Josephson array at offset charge 1/2 on the chain: moment bootstrap

On the infinite chain, each site has a phase θ and an integer charge n = −i∂/∂θ. A site has 2 neighbours. With ν = n − 1/2 and θ_ij = θ_i − θ_j,
H = ½ Σ ν_i² + (1/3) Σ_⟨ij⟩ ν_i ν_j − Σ_⟨ij⟩ cos θ_ij.
Bound the ground-state energy per site, e.

Bounds and proved ranges are rounded outwards (lower ends down, upper ends up). Gaps come from the rounded bounds.

A first lower bound is an uncertainty relation. Let C + iS = Σ_j exp i(θ − θ_j) around a site, so that C² + S² ≤ 4. For A = ν − i(0.8)S, A†A ≥ 0 reads ν² ≥ 0.8C − 0.64S². Using 2ν_i ν_j ≥ −ν_i² − ν_j², a site's energy is at least (1/6)ν² − ½C ≥ (8/75)C² − (11/30)C − 32/75, so e ≥ −0.742. Using instead ν² ≥ 1/4 and C ≤ 2 gives −23/24.

Trial states give the upper bounds −0.3599 from a mean-field product with ⟨n⟩ = 0.50 and |⟨exp iθ⟩| = 0.80; −0.4517 from a product of clusters of 4 sites; −0.4670, −0.4909, −0.4944 and −0.4947 from matrix-product states of bond dimension 2, 4, 8 and 12.

The bootstrap works with the moments of a large periodic lattice's ground state, which stays a ground state when averaged over the space group, complex conjugation, the global phase and (θ, ν) → (−θ, −ν). Let 1 be a neighbour of site 0, and average over the choices. Products are Weyl-ordered. Then
e = ½⟨ν²⟩ + (1/3)⟨ν₀ν₁⟩ − ⟨cos(θ₀ − θ₁)⟩.
Minimizing this under constraints that the ground state obeys gives a lower bound. For any operators O, the matrix ⟨O†O′⟩ is positive (positivity), and ⟨[H, O]⟩ = 0 (stationarity). As no O can lower the energy, the matrix G(O, O′) = ½⟨O†[H, O′] + O′†[H, O]⟩ is positive too (stability). For example,
G(ν, ν) = ⟨cos(θ₀ − θ₁)⟩
G(exp(iθ), exp(iθ)) = 1/2

The first rung is positivity for the operators 1, ν₀, and ν_j and exp ±iθ_0j for the 2 neighbours j of site 0. Later rungs add stationarity and stability, which grow with the moments in use, and these groups of operators (not counting any that the first rung has):
phases (15 operators): exp iθ within seven steps
far (24 operators): ν and exp iθ_ij on bonds with an end within four steps
two-step (6 operators): exp iθ_ik for two-step paths ijk that contain site 0
doubles (18 operators): exp 2iθ_ij on bonds with an end within two steps, and exp ±i(θ_ji + θ_jk) for paths ijk that contain site 0
kicks (38 operators): exp iθ_i times 1, ν_i, ν_j or exp iθ_ij on the same bonds
currents (24 operators): ν_i exp ±iθ_ij there
integers: ⟨O†N(N − 1)O′⟩ is positive for phase factors O, as N = n₀ or n₀ + n_j is a whole number
Each dual certificate is checked in interval arithmetic. Its residual is controlled by a priori bounds from ⟨ν²⟩ ≤ 7.3, which holds because e is at most the energy of n = 0.

Each row keeps the earlier constraints. Where there was a choice, the first column shows the gap that each candidate would leave, and the best was taken. Gaps to −0.4947 are relative to the best trial state's gain over the state n = 0, which is 5/24 + 0.4947 ≈ 0.7030.
gap if added | added | moments | largest matrix | e ≥ | gap | seconds (other candidates excluded)
– | first rung | 7 | 8 | −0.6083 | 16% | 0.01
phases 16%, far 10%, two-step 13%, doubles 8.4%, kicks 6.0%, currents 7.5%, integers 16%, stationarity 16%, stability 16% | kicks | 66 | 38 | −0.5366 | 6.0% | 0.02
phases 5.7%, far 4.0%, two-step 5.9%, doubles 5.8%, currents 5.8%, integers 6.0%, stationarity 5.9%, stability 5.8% | far | 90 | 38 | −0.5231 | 4.0% | 0.03
phases 4.0%, two-step 4.0%, doubles 3.7%, currents 3.9%, integers 4.0%, stationarity 4.0%, stability 4.0% | doubles | 128 | 50 | −0.5206 | 3.7% | 0.06
phases 3.7%, two-step 3.5%, currents 2.3%, integers 3.7%, stationarity 3.7%, stability 3.7% | currents | 169 | 74 | −0.5111 | 2.3% | 0.1
phases 2.3%, two-step 2.3%, integers 2.3%, stationarity 2.3%, stability 2.3% | two-step | 187 | 80 | −0.5109 | 2.3% | 0.1
phases 2.3%, integers 2.3%, stationarity 2.3%, stability 2.3% | stationarity | 187 | 80 | −0.5107 | 2.3% | 0.1
phases 2.3%, integers 2.3%, stability 2.0% | stability | 809 | 80 | −0.5087 | 2.0% | 1
phases 2.0%, integers 2.0% | phases | 883 | 80 | −0.5087 | 2.0% | 1
– | integers | 948 | 80 | −0.5087 | 2.0% | 2
The last rung has 63 stationarity equations. Its gap is 3.7% without far, 3.2% without doubles, 2.7% without currents, 2.3% without stationarity, 2.3% without stability, 2.1% without two-step and still 2.0% without any one of kicks, integers or phases.

Some optimal moments of the first and last rungs follow. They are uncertified, and quantities at an optimum use their unrounded values. Extremizing a moment on the last rung, with the energy held below the best trial state's, proves a range for it. A dash marks a first-rung moment that isn't in e.
moment | first rung | last rung | proved range
⟨ν²⟩ | 0.47 | 0.67 | 0.59 to 0.79
⟨cos(θ₀ − θ₁)⟩ | 0.766 | 0.737 | 0.695 to 0.757
⟨ν₀ν₁⟩ | −0.24 | −0.32 | −0.42 to −0.28
⟨cos(2θ₀ − 2θ₁)⟩ | – | 0.290 | 0.254 to 0.324
In all, −0.5087 ≤ e ≤ −0.4947. Fitted to the last rung's moments, the operator A ≈ ν₀ − 1.05i Σ_j sin θ_0j + 0.2i Σ_j sin 2θ_0j has ⟨A†A⟩ = 0.011 before rounding, against 0.67 for its first term alone, so its square is a nearly tight constraint.

With kicks, far, doubles, currents and two-step added, at other Josephson couplings:
factor | e ≥ | trial state's e | ⟨ν²⟩
1/4 | −0.051 | −0.019 | 0.008 to 0.45
1/2 | −0.177 | −0.156 | 0.16 to 0.62
2 | −1.283 | −1.268 | 0.76 to 1.26
4 | −2.965 | −2.940 | 1.12 to 1.90